Lower bounds from spin-reflection positivity for 2,3-naphthoquinodimethane in the Pariser–Parr–Pople model

The molecule is C₁₂H₁₀, with the SMILES C=C1C=C2C=CC=CC2=CC1=C. Its 12 carbons, numbered in that order, have one π orbital each, and the 13 bonds are 1–2–…–12, 2–11 and 4–9. The Hamiltonian is H = −t Σ hᵢⱼ + U Σ nᵢ↑nᵢ↓ + Σ Vᵢⱼ(nᵢ − 1)(nⱼ − 1), where hᵢⱼ = Σσ (c†ᵢσ cⱼσ + h.c.) hops along a bond. Here t = 2.4 eV and U = 11.26 eV. The geometry is idealized as flat, with bonds of 1.4 Å, regular rings and radial bonds from the rings. The last sum has each pair of atoms once. At r Å apart, Vᵢⱼ is Ohno's form U/√(1 + (Ur/14.4)²) rounded to 0.01 eV, which at the shortest distances gives 7.59 eV at 1.40 Å, 5.25 eV at 2.425 Å and 4.68 eV at 2.80 Å.

E(M) is the lowest energy of this finite lattice model with 12 π electrons and Sᶻ = M, that is, with total spin at least M. We certify these energies and the spin gap.

Bounds are rounded outwards (lower ones down, upper ones up), unless marked ≈. Differences and percentages come from the printed numbers, and errors marked < are rounded up.

Atoms 1, 3, 5, 7, 9 and 11 form one sublattice, against six in the other, and we start from half the difference, M = 0. Exchange particles and holes for the down spins, with a sign on one sublattice. A state becomes a 924×924 matrix W, indexed by the occupations a of six up electrons and b of six down holes. H acts as L(W) = TW + WT + D∘W, where T is the spinless hopping, ∘ multiplies entries, and D(a, b) = ½Σᵢⱼ Vᵢⱼ(aᵢ − bᵢ)(aⱼ − bⱼ) with Vᵢᵢ = 11.26 eV. Moving one electron from atom 1 to 2 costs D = 11.26 − 7.59 = 3.67 eV. The matrix V has no eigenvalue below 1.60 eV, so the cross term −a·Vb is minus a Gram matrix.

Replacing a Hermitian W by |W| can't raise that term and changes no other, so some lowest state has W₀ ⪰ 0 (Lieb). If W ≻ 0 and L(W) ⪰ eW, then E(0) tr(W₀W) = tr(W₀L(W)) ≥ e tr(W₀W). This matrix form of Barta's bound needs only 924×924 factorizations for 853,776 amplitudes. The Hückel levels are ±5.6881, ±4.4244, ±3.2881, ±2.8065, ±2.0244 and ±0.4065 eV. W = 1 has L(W) = 2T, so the lowest six give e ≈ 2×(−18.6380) = −37.2760 eV. The best determinant found gives −25.27283 eV and a converged Lanczos vector −26.82795 eV. Errors below are measured from the latter, as shares of the correlation energy between the two, 1.55512 eV.

The matrix exp(−βT) is a projected spin-density-wave state, and multiplying its entries by exp(−gD), a Jastrow factor, keeps it positive (β and g are in 1/eV). With tr W² = 1 and δ = 10⁻⁷ added to the diagonal, the largest e and the Rayleigh quotient bracket E(0) (a dash is below −100):

β | g = 0 | g = 0.02 | g = 0.05 | g = 0.07 | g = 0.1
0.3 | [−40, −24.4] | [−29.8, −24.1] | [−28.9, −23.4] | [−29.2, −22.8] | [−29.8, −21.8]
0.5 | [–, −25.6] | [−75, −25.98] | [−30.6, −26.08] | [−27.9, −25.93] | [−28.7, −25.4]
0.7 | [–, −25.5] | [–, −26.06] | [−44, −26.50] | [−30.3, −26.57] | [−29.0, −26.37]
1.5 | [–, −24.8] | [–, −25.6] | [−78, −26.33] | [−62, −26.57] | [−48, −26.64]
3 | [–, −24.5] | [–, −25.3] | [–, −26.07] | [–, −26.34] | [–, −26.46]
10 | [–, −24.3] | [–, −25.1] | [–, −25.91] | [–, −26.20] | [–, −26.34]

The best lower bound here, at β = 0.5 and g = 0.07, errs by 69%, and the best upper bound, at β = 1.5 and g = 0.1, by 12%. The latter state's own lower bound is worse than that of W = 1. Lanczos vectors grown from W = 1 needn't be positive, so δ is tuned for their lower bounds.

steps | least eigenvalue of W | δ | E(0) ≥ | error | E(0) ≤ | error
4 | −0.04 | 0.1 | −32.14 | 342% | −21.042 | 372%
8 | −0.009 | 0.1 | −28.49 | 107% | −26.255 | 37%
12 | −0.002 | 0.03 | −29.86 | 195% | −26.778 | 3.2%
16 | −6×10⁻⁴ | 0.01 | −28.40 | 101% | −26.8236 | 0.28%
24 | −9×10⁻⁵ | 0.001 | −27.26 | 28% | −26.82789 | 0.0039%
32 | −6×10⁻⁶ | 3×10⁻⁵ | −26.844 | 1.0% | −26.82795 | <0.0007%

After 92 Lanczos steps, W's eigenvalues begin 0.840, 0.418, 0.170, 0.112 and 0.111, and two of the 924 are below 10⁻⁷. With δ = 10⁻⁹ it proves −26.82796 ≤ E(0) ≤ −26.82795 eV, in 7.6 s. Other sectors go the same way.

M | size of W | free electrons | E(M) ≥ | E(M) ≤ | E(M) − E(M − 1)
0 | 924 | −37.2760 | −26.8280 | −26.8279 | –
1 | 792 | −36.4630 | −26.3294 | −26.3293 | [0.4985, 0.4987]
2 | 495 | −32.4142 | −23.2124 | −23.2123 | [3.1169, 3.1171]
3 | 220 | −26.8012 | −18.8122 | −18.8121 | [4.4001, 4.4003]
4 | 66 | −20.2250 | −13.9049 | −13.9048 | [4.9072, 4.9074]
5 | 12 | −11.3762 | −7.5594 | −7.5593 | [6.3454, 6.3456]
6 | 1 | 0.0000 | 0.0000 | 0.0000 | [7.5593, 7.5594]

So the ground state is a singlet, and the lowest state of higher spin is 0.4985 to 0.4987 eV above it, against 0.8130 eV for free electrons.